A one-dimensional cluster ABCD with contact forces

The real line holds one particle A of mass 2, one particle B of mass 1, one particle C of mass 1 and one particle D of mass 4. H = Σpᵢ²/2mᵢ + Σgᵢⱼδ(xᵢ − xⱼ) over six pairs (ħ = 1), where g(AB) = −1, g(AC) = −4, g(AD) = 2, g(BC) = 1, g(BD) = −2 and g(CD) = −4. Is ABCD stable, and where is the bottom E of its spectrum?

Decimal bounds are rounded outwards (lower ones down, upper ones up). Percentages come from the printed bounds.

A pair of reduced mass μ has the cusp exp(−κ|x|), with κ = −μg: κ(AB) = 1 × 2/3 = 2/3, κ(AC) = 4 × 2/3 = 8/3, κ(AD) = −2 × 4/3 = −8/3, κ(BC) = −1 × 1/2 = −1/2, κ(BD) = 2 × 4/5 = 8/5 and κ(CD) = 4 × 4/5 = 16/5. So AB is bound at −½ × 2/3 × 1 = −1/3, AC is bound at −½ × 8/3 × 4 = −16/3, BD is bound at −½ × 8/5 × 2 = −8/5 and CD is bound at −½ × 16/5 × 4 = −32/5.

Hall–Post: the internal kinetic energy is the sum of the pairs' relative ones with weights (mᵢ + mⱼ)/8, and each weight divides that pair's energy. Dropping the AD and BC repulsion leaves E ≥ −(1/3)/(3/8) − (16/3)/(3/8) − (8/5)/(5/8) − (32/5)/(5/8) = −1256/45 ≥ −27.9112.

Barta: E is at least the least Hψ/ψ of any positive ψ. The product ψ of the six cusps cancels every δ, and decays in each gap at the rate a = Σκ of the pairs spanning it. With vᵢ = −∂ᵢ ln ψ/mᵢ, the twelve orderings up to reflection have
ordering | a | v | Hψ/ψ = −Σ½mv² | probability, rounded to sum to 1
ABCD | 2/3, 11/10, 32/15 | −1/3, −13/30, −31/30, 8/15 | −1177/900 | 0.1637
ABDC | 2/3, 11/10, 161/30 | −1/3, −13/30, −16/15, 161/30 | −15193/900 | 0.0651
ACBD | 2/3, 7/10, 32/15 | −1/3, −1/30, −43/30, 8/15 | −1537/900 | 0.2572
ACDB | 2/3, 7/10, 53/30 | −1/3, −1/30, −4/15, 53/30 | −1633/900 | 0.3106
ADBC | 2/3, 122/15, 161/30 | −1/3, −28/15, 83/30, 161/30 | −22777/900 | 0.0088
ADCB | 2/3, 122/15, 53/30 | −1/3, −28/15, 191/30, 53/30 | −26017/900 | 0.0267
BACD | 53/30, 11/10, 32/15 | −53/30, 1/3, −31/30, 8/15 | −2497/900 | 0.0618
BADC | 53/30, 11/10, 161/30 | −53/30, 1/3, −16/15, 161/30 | −16513/900 | 0.0245
BCAD | 53/30, 122/15, 32/15 | −53/30, −191/30, 3, 8/15 | −9419/300 | 0.0084
BDAC | 53/30, 7/10, 161/30 | −53/30, 4/15, −7/3, 161/30 | −19393/900 | 0.0386
CABD | 161/30, 7/10, 32/15 | −161/30, 7/3, −43/30, 8/15 | −19297/900 | 0.0319
CBAD | 161/30, 122/15, 32/15 | −161/30, −83/30, 3, 8/15 | −8339/300 | 0.0027
The least value, in BCAD, proves E ≥ −9419/300 ≥ −31.3967. The probabilities go as 1/Πa, and averaging with their unrounded values gives E ≤ −5.7875.

The v need not be a gradient. Squaring ∂ᵢ + mᵢvᵢ proves E ≥ −max Σ½mv² whenever the separation speeds of two neighbours, before and after their exchange, add up to at least −2g: 2 for AB, 8 for AC, −4 for AD, −2 for BC, 4 for BD and 8 for CD. The optimum rounds to this, with v reversed and negated in mirror images.
ordering | v | Σ½mv²
ABCD | −2.61, −0.57, −1.15, 1.74 | 13.691
ABDC | −1.31, −0.82, −0.34, 4.77 | 13.65995
ACBD | −2.67, 0.05, −1.37, 1.67 | 13.6464
ACDB | −2.85, −1.06, 1.16, 2.12 | 13.6227
ADBC | −0.01, −1.46, 2.06, 3.81 | 13.64315
ADCB | 0, −1.3, 4.48, 0.73 | 13.68165
BACD | −2.16, −2.2, −0.54, 1.78 | 13.6554
BADC | −1.01, 0.5, −1.14, 4.54 | 13.66505
BCAD | −0.64, −4.02, 2.32, 0 | 13.6674
BDAC | −1.15, 0.29, −2.07, 4.14 | 13.68415
CABD | −4.37, 0.91, −1.54, 1.02 | 13.64315
CBAD | −3.27, −1.89, 2.56, 0.01 | 13.6863
In BDAC, for instance, BD has 1.44 + 2.56 = 4 with DBAC, DA has −2.36 − 1.64 = −4 with BADC and AC has 6.21 + 1.79 = 8 with BDCA. Hence E ≥ −13.691.

For an upper bound, let the rate in a gap depend freely on the two groups that it separates: a = 2.9 for A–BCD, 1.8 for B–ACD, 4.8 for C–ABD, 4.3 for D–ABC, 3.3 for AB–CD, 3.2 for AC–BD and 7.1 for AD–BC.
ordering | probability, rounded to sum to 1 | v | Σ½mv² | contacts Σga
ABCD | 0.0763 | −1.45, −0.4, −1, 1.075 | 4.994 | −2.9 + 3.3 − 17.2 = −16.8
ABDC | 0.0683 | −1.45, −0.4, −0.375, 4.8 | 13.98 | −2.9 − 6.6 − 19.2 = −28.7
ACBD | 0.0786 | −1.45, −0.3, −1.1, 1.075 | 5.064 | −11.6 + 3.2 − 8.6 = −17
ACDB | 0.1879 | −1.45, −0.3, 0.35, 1.8 | 4.013 | −11.6 − 12.8 − 3.6 = −28
ADBC | 0.0317 | −1.45, −1.05, 2.3, 4.8 | 18.47 | 5.8 − 14.2 + 4.8 = −3.6
ADCB | 0.0847 | −1.45, −1.05, 5.3, 1.8 | 19.97 | 5.8 − 28.4 + 1.8 = −20.8
BACD | 0.1229 | −1.8, −0.75, −1, 1.075 | 4.994 | −1.8 − 13.2 − 17.2 = −32.2
BADC | 0.1101 | −1.8, −0.75, −0.375, 4.8 | 13.98 | −1.8 + 6.6 − 19.2 = −14.4
BCAD | 0.0571 | −1.8, −5.3, 1.4, 1.075 | 19.94 | 1.8 − 28.4 + 8.6 = −18
BDAC | 0.1135 | −1.8, −0.35, −0.8, 4.8 | 14.03 | −3.6 + 6.4 − 19.2 = −16.4
CABD | 0.0475 | −4.8, 0.8, −1.1, 1.075 | 15.08 | −19.2 − 3.2 − 8.6 = −31
CBAD | 0.0214 | −4.8, −2.3, 1.4, 1.075 | 18.44 | 4.8 − 7.1 + 8.6 = 6.3
The unrounded entries give E ≤ −10.7232, and sums of 3, 8 and 24 such functions give −11.1156, −11.3331 and −11.4084 (1.3 s).

Against E ≤ −11.4084, relative gaps are 145% for Hall–Post, 175% for Barta and 20% for the unrounded v, whose bound is −13.6640 (30 ms). Dropping the AD repulsion lowers that to −15.533. Dropping the BC repulsion lowers that to −14.661.

The same bound on the fragments gives thresholds of at least −12.5429 for B + ACD, at least −7.1776 for A + BCD, −104/15 for AC + BD, −101/15 for AB + CD, at least −5.3588 for D + ABC, at least −1.9711 for C + ABD and 0 for AD + BC. The upper bound is not below the value for B + ACD, so stability is left open.